Certifying the spin gap of a C₁₂H₁₀ non-Kekulé diradical with two pentagons in the Hubbard model

The molecule is C₁₂H₁₀, with the SMILES [CH2]C(=C)C1=CC=C2C=CC([CH2])=C21. Its 12 carbons, numbered in that order, have one π orbital each, and the 13 bonds are 1–2–3, 4–5–…–11, 2–4, 4–12, 7–12 and 10–12. The Hamiltonian is H = −t Σ hᵢⱼ + U Σ nᵢ↑nᵢ↓, where hᵢⱼ = Σσ (c†ᵢσ cⱼσ + h.c.) hops along a bond. Here t = 1 and U = 1.5, so energies are in units of t.

For 12 π electrons in this finite lattice model, E(S) is the lowest energy with total spin S. Which spin lies lowest, and by how much?

Bounds are rounded outwards (lower ones down, upper ones up). Gaps and ratios come from the rounded numbers.

The Hückel levels are −2.468, −1.812, −1.422, −1, −0.506, −0.312, 0, 0.453, 1.188, 1.747, 1.914 and 2.217, so 12 free electrons close a shell below a gap of 0.312. Atom by atom, the frontier orbitals are (0.23, 0.07, 0.23, −0.44, −0.16, 0.39, 0.29, −0.26, −0.37, 0.14, 0.46, −0.05) at −0.312 and (0.71, 0, −0.71, 0, 0, 0, 0, 0, 0, 0, 0, 0) at 0. The odd ring on atoms 4, 5, 6, 7 and 12 puts the graph outside Lieb's theorem. The table has the first four of the seven possible spins.

S | multiplets | free electrons | E(S) ≤ (Lanczos vector)
0 | 226,512 | −15.04 | −10.846
1 | 382,239 | −14.73 | −10.929
2 | 196,625 | −13.77 | −10.289
3 | 44,044 | −11.58 | −8.654

The trial states suggest Δ = E(0) − E(1) ≈ 0.083, but a positive lower bound on Δ needs a lower bound on E(0) above −10.929. We minimize ⟨H⟩ over moments for which ⟨A†B⟩ is a positive semidefinite matrix, and verify the dual solution in interval arithmetic. The sector enters as ⟨A†Z⟩ = 0 for Z = Σnᵢ − 12 and the total Sᶻ − S and S⁺, which annihilate a multiplet's top state. Moments are averaged over the symmetry (1↔3). Rung 0 draws A and B from 1, cᵢσ, nᵢ, nᵢ↑nᵢ↓, cᵢ↑cᵢ↓ and the spins Sᵢ, and each later rung adds a family, all together with adjoints, spin-rotated images and i ↔ j.

rung | added | moments | seconds | E(0) ≥ | E(1) ≥ | Δ ≥ | Δ ≤
0 | – | 413 and 758 | 1.4 | −14.616 | −14.610 | −3.687 | 3.764
1 | nᵢ↓cᵢ↑ on the 12 atoms | 580 and 1092 | 2.0 | −11.618 | −11.393 | −0.689 | 0.547
2 | Sᶻᵢcⱼ↑ + S⁻ᵢcⱼ↓ on the 13 bonds | 1266 and 2516 | 11 | −11.243 | −11.146 | −0.314 | 0.300
3 | c†ᵢσ cⱼσ′ and cᵢσ cⱼσ′ on the 13 bonds | 1997 and 4472 | 53 | −11.220 | −11.139 | −0.291 | 0.293

No rung proves Δ > 0: the last leaves 0.374 between the bounds on E(0), which is 4.5 times the expected gap. The differences of each rung's two lower bounds, −0.225, −0.097 and −0.081 from rung 1 on, are only estimates, and rungs 1, 2 and 3 have the sign opposite to the trial states'.

Fixing Sᶻ = 0 alone could never prove this order, since the triplet has such a component too. At rung 1 the bound with no condition on the spin is −11.618, against −11.618 for S = 0.

Some uncertified moments at rung 3, beside the symmetry-averaged trial states', are:

moment | S = 0, optimum | S = 0, trial | S = 1, optimum | S = 1, trial
⟨Sᶻ₁⟩ | 0.000 | 0.000 | 0.289 | 0.315
⟨Sᶻ₂⟩ | 0.000 | 0.000 | −0.044 | −0.055
⟨Sᶻ₄⟩ | 0.000 | 0.000 | 0.081 | 0.128
⟨Sᶻ₅⟩ | 0.000 | 0.000 | 0.039 | 0.009
⟨Sᶻ₆⟩ | 0.000 | 0.000 | 0.055 | 0.067
⟨Sᶻ₇⟩ | 0.000 | 0.000 | 0.060 | 0.076
⟨Sᶻ₈⟩ | 0.000 | 0.000 | 0.010 | −0.010
⟨Sᶻ₉⟩ | 0.000 | 0.000 | 0.093 | 0.103
⟨h₁₂⟩ | 1.196 | 1.255 | 1.199 | 1.195
⟨h₂₄⟩ | 0.863 | 0.709 | 0.845 | 0.848
⟨h₄₅⟩ | 1.017 | 0.849 | 0.996 | 0.905
⟨h₄,₁₂⟩ | 1.062 | 1.337 | 1.049 | 1.084
⟨h₅₆⟩ | 1.342 | 1.464 | 1.363 | 1.513
⟨h₆₇⟩ | 0.985 | 0.931 | 0.946 | 0.811
⟨h₇₈⟩ | 1.022 | 1.180 | 1.040 | 1.035
⟨h₇,₁₂⟩ | 1.015 | 0.780 | 1.016 | 1.134
electrons per orbital at −0.506 | 1.717 | 1.605 | 1.695 | 1.934
electrons per orbital at −0.312 | 1.333 | 1.304 | 1.175 | 1.021
electrons per orbital at 0.000 | 0.847 | 1.000 | 0.983 | 1.000
electrons per orbital at 0.453 | 0.100 | 0.106 | 0.155 | 0.072

For other values of U the first rungs give these lower bounds on Δ.

U | E(1) ≤ | E(0) ≤ | difference | rung 1 | rung 2
1 | −12.089 | −12.113 | −0.024 | −0.461 | −0.219
2 | −9.880 | −9.814 | 0.066 | −0.921 | −0.422
4 | −6.764 | −6.784 | −0.020 | −1.534 | −0.705
8 | −3.868 | −3.895 | −0.027 | −1.572 | −0.640
16 | −2.013 | −2.029 | −0.016 | −1.062 | −0.369